The hyperfine ground state of a manganese ion with 45 nuclei

A spin 2, S₁, has H = Σ A S₁·I (model values, MHz) with 1 × ⁵⁵Mn (I = 5/2, A = 60), 12 × ³⁵Cl (I = 3/2, A = 50), 2 × ¹H (I = 1/2, A = 24), 12 × ¹H (I = 1/2, A = 20), 4 × ¹H (I = 1/2, A = 15), 12 × ³⁵Cl (I = 3/2, A = 12) and 2 × ¹H (I = 1/2, A = 5). Bound the lowest energy E₀.

Bounds are rounded outwards (lower ones down, upper ones up), term by term in the sums for δ and for the coupled state. Errors come from the printed bounds.

E₀ is at least the sum of the minima of H's parts, and for spins a ≤ b a dot product lies between −a(b+1) and ab. Nucleus by nucleus, E₀ ≥ −60×2×(5/2 + 1) − 12×50×(3/2)×(2 + 1) − 2×24×(1/2)×(2 + 1) − 12×20×(1/2)×(2 + 1) − 4×15×(1/2)×(2 + 1) − 12×12×(3/2)×(2 + 1) − 2×5×(1/2)×(2 + 1) = −4305.

Call the groups' total spins S₂ to S₈. A star of bonds has no sign problem, so by Perron–Frobenius the ground state has each at its largest size, K = 5/2 for S₂, 12×3/2 = 18 for S₃, 2×1/2 = 1 for S₄, 12×1/2 = 6 for S₅, 4×1/2 = 2 for S₆, 12×3/2 = 18 for S₇ and 2×1/2 = 1 for S₈. Lieb–Mattis gives its total spin, S = |5/2 + 18 + 1 + 6 + 2 + 18 + 1 − 2| = 93/2. The collinear state gives E₀ ≤ −2×(60×5/2 + 50×18 + 24×1 + 20×6 + 15×2 + 12×18 + 5×1) = −2890, and group by group E₀ ≥ −60×2×(5/2 + 1) − 50×2×(18 + 1) − 24×1×(2 + 1) − 20×2×(6 + 1) − 15×2×(2 + 1) − 12×2×(18 + 1) − 5×1×(2 + 1) = −3233.

Slice the couplings into nested layers, each with one coupling to a sum of spins S(…):
  10 S₁·S₂ ≥ −10×2×(5/2 + 1) = −70
  26 S₁·S(2,3) ≥ −26×2×(41/2 + 1) = −1118
  4 S₁·S(2,3,4) ≥ −4×2×(43/2 + 1) = −180
  5 S₁·S(2,3,4,5) ≥ −5×2×(55/2 + 1) = −285
  3 S₁·S(2…6) ≥ −3×2×(59/2 + 1) = −183
  7 S₁·S(2…7) ≥ −7×2×(95/2 + 1) = −679
  5 S₁·S(2…8) ≥ −5×2×(97/2 + 1) = −495
So E₀ ≥ −3010.

Split S₁ into 4 spins 1/2, and minimize each alone. For spin 1/2 and A > 0 the ground state has every group up and the central spin down, mixed with single flip-flops. Its energy is −ΣAK/2 − δ, where the secular equation reads δ = Σ A²K/(2ΣAK + 2δ − A). Here 2ΣAK = 2890 and A²K = 60²×5/2 = 9000, 50²×18 = 45000, 24²×1 = 576, 20²×6 = 2400, 15²×2 = 450, 12²×18 = 2592, 5²×1 = 25. The right side falls with δ, so upper and lower bounds alternate, starting from half the largest A:
  δ ≤ 30 gives δ ≥ 9000/2890 + 45000/2900 + 576/2926 + 2400/2930 + 450/2935 + 2592/2938 + 25/2945 ≥ 3.11 + 15.51 + 0.19 + 0.81 + 0.15 + 0.88 + 0.008 = 20.658
  δ ≥ 20.658 gives δ ≤ 9000/2871.316 + 45000/2881.316 + 576/2907.316 + 2400/2911.316 + 450/2916.316 + 2592/2919.316 + 25/2926.316 ≤ 3.14 + 15.62 + 0.2 + 0.83 + 0.16 + 0.89 + 0.009 = 20.849
So E₀ ≥ −4×(2890/4 + 20.849) = −2973.396.

From above, couple spins of sizes a and b to c (a ⊗ b → c), step by step. In a coupled state Sᵢ acts as gᵢS(X) (projection theorem), with g = 1 at first. Joining X to Y adds the energy G times the product S(X)·S(Y), where G = Σ A gᵢgⱼ over the bonds between them:
  Align S(2,3,4,5) to 55/2: g = 2/55 for spin 1, 1/11 for spin 5/2, 12/55 for spin 6 and 36/55 for spin 18.
  Align S(6,7,8) to 21: g = 1/21 for spin 1, 2/21 for spin 2 and 6/7 for spin 18.
  S₁ with S(2,3,4,5), 2 ⊗ 55/2 → 51/2: product (675.75 − 6 − 783.75)/2 = −57, G = 60×(1/11) + 50×(36/55) + 24×(2/55) + 20×(12/55) = 2388/55, energy < −2474.8; g scales by (6 − 57)/675.75 = −4/53 and 57/53.
  S(1…5) with S(6,7,8), 51/2 ⊗ 21 → 93/2: product (2208.75 − 675.75 − 462)/2 = 535.5, G = 15×(−4/53)×(2/21) + 12×(−4/53)×(6/7) + 5×(−4/53)×(1/21) = −1004/1113, energy −25602/53.
So E₀ ≤ −2474.8 − 25602/53 < −2957.8, with S = 93/2.

Diagonalizing 314 states certifies −2972.72 ≤ E₀ ≤ −2972.71 MHz. Measured from the upper end, and relative to the 82.71 that it gains below the collinear state, the errors are 1611% for nuclei, 315% for groups, 45% for layers, 0.83% for δ and 18% for the coupled state. At total Sᶻ = 93/2, ⟨Sᶻ⟩ ≈ −1.941 for S₁, 2.491 for S₂, 17.956 for S₃, 0.999 for S₄, 5.998 for S₅, 2.000 for S₆, 17.997 for S₇ and 1.000 for S₈.